15 bosons on Haldane's sphere at 2l = 8 with V₀ and V₂ repulsion

N = 15 bosons share the 9 orbitals of one Landau level on a sphere, a finite shell with l = 4. That is the value 2l = (2/3) N − 2 of the Read–Rezayi ν = 3/2 state. With n_m the number of pairs of angular momentum 2l − m (m even), and Haldane's pseudopotentials V_m as coefficients,
H = n₀ + 0.5 n₂.
Bound the ground-state energy E.

Bounds are rounded outwards (lower ones down, upper ones up), and the certificate's constant down. Gaps come from the printed numbers.

The 5 numbers n_m ≥ 0 sum to 105. Spread evenly over the pair states they give 54.83, the mean energy of all 490,314 states. The occupations 5 0 0 0 0 0 10 0 0 of the L_z orbitals give E ≤ 41.53. An unrestricted condensate (50 ms) gives E ≤ 43.52. The best vector in 12,346 occupation states (0.5 s) gives E ≤ 37.49. Gaps to the best upper bound are given as shares of the 17.34 gained below that mean.

Minimizing ⟨H⟩ over mean n_m, under conditions that every state obeys, bounds E from below. The rank-k density multipole has the square G_k = 15 + 2 Σ R_k(m) n_m ≥ 0, where the 6j symbol in R_k(m) = 9(−1)^m{4 4 8−m; 4 4 k} makes it a polynomial in x = (8 − m)(9 − m)/40 − 1: R₁ = x, R₂ = (120 x² + 3 x − 40)/77.
With G₁ alone, the minimum 34.61 has n₀ = 450/13 and n₄ = 915/13, where R₁ ≈ 0.800, −0.500 and G₁ = 0. Dually, with rounded multipliers, every V_m ≥ 0.3846 + 0.7692 R₁, and Σ R_k n_m ≥ −7.5, so E ≥ 105·0.3846 − 7.5·0.7692 ≥ 34.61.
With G₁, …, G₄ alone, the minimum 35.55 has n₀ = 324/11, n₂ ≈ 12.20 and n₄ ≈ 63.35, where R₄ ≈ 0.098, 0.360, −0.233 and G₁ = G₄ = 0. Dually, again with rounded multipliers, every V_m ≥ 0.4025 + 0.7260 R₁ + 0.1697 R₄, so E ≥ 105·0.4025 − 7.5·0.8957 ≥ 35.54.
With G₁, …, G₅ alone, the minimum 36.20 has n₀ = 336/13, n₂ = 228/11 and n₄ ≈ 58.43, where R₅ ≈ 0.028, 0.421, −0.290 and G₁ = G₅ = 0.
Each row gives the bound, and the multipole that its minimum violates most, both from unrounded n_m.
conditions | E ≥ | gap | worst multipole | time
G_k, k ≤ 1 | 34.61 | 17% | G₅ = −24 | <1 ms
G_k, k ≤ 2 | 34.61 | 17% | G₅ = −24 | <1 ms
G_k, k ≤ 3 | 34.61 | 17% | G₅ = −24 | <1 ms
G_k, k ≤ 4 | 35.55 | 11% | G₅ = −9.8 | <1 ms
G_k, k ≤ 5 | 36.20 | 7.4% | all ≥ 0 | <1 ms

A rounded certificate for the full linear program subtracts
0.368 G₁ + 0.067 G₅
from H, leaving the constant −6.52500 and pair energies ≥ 0.40674. So E ≥ 105·0.40674 − 6.52500 ≥ 36.18. The best trial state's excess of 1.31 over that sits, by unrounded values, in n₆ (59%) and G₅ (38%), with the other 3% in smaller terms. The unrounded certificate, which isn't printed, proves the stronger 36.20.

In all, 36.20 ≤ E ≤ 37.49, with the lower bound from the unrounded certificate.

The mean n_m at each optimum, and the structure factor from all the unrounded n_m (uncertified):
m | x | spread evenly | linear program | best trial
0 | 0.80 | 39.67 | 25.85 | 27.28
2 | 0.05 | 30.33 | 20.73 | 20.40
4 | −0.50 | 21.00 | 58.43 | 52.51
6 | −0.85 | 11.67 | 0 | 4.79
8 | −1.00 | 2.33 | 0 | 0.02
G_k/15 for k = 1, …, 8, linear program: 0, 0.17, 5.14, 0.52, 0, 4.41, 4.20, 1.78.
Best trial: 0.00, 0.78, 4.68, 0.61, 0.49, 3.79, 4.05, 2.03.

With the same H and other fluxes:
2l | E ≥ | E ≤
6 | 49.50 | 51.10
7 | 43.52 | 44.20
8 | 36.20 | 37.49
9 | 32.29 | 34.24
The cusp E(7) + E(9) − 2E(8) lies between 0.83 and 6.04, so it is positive.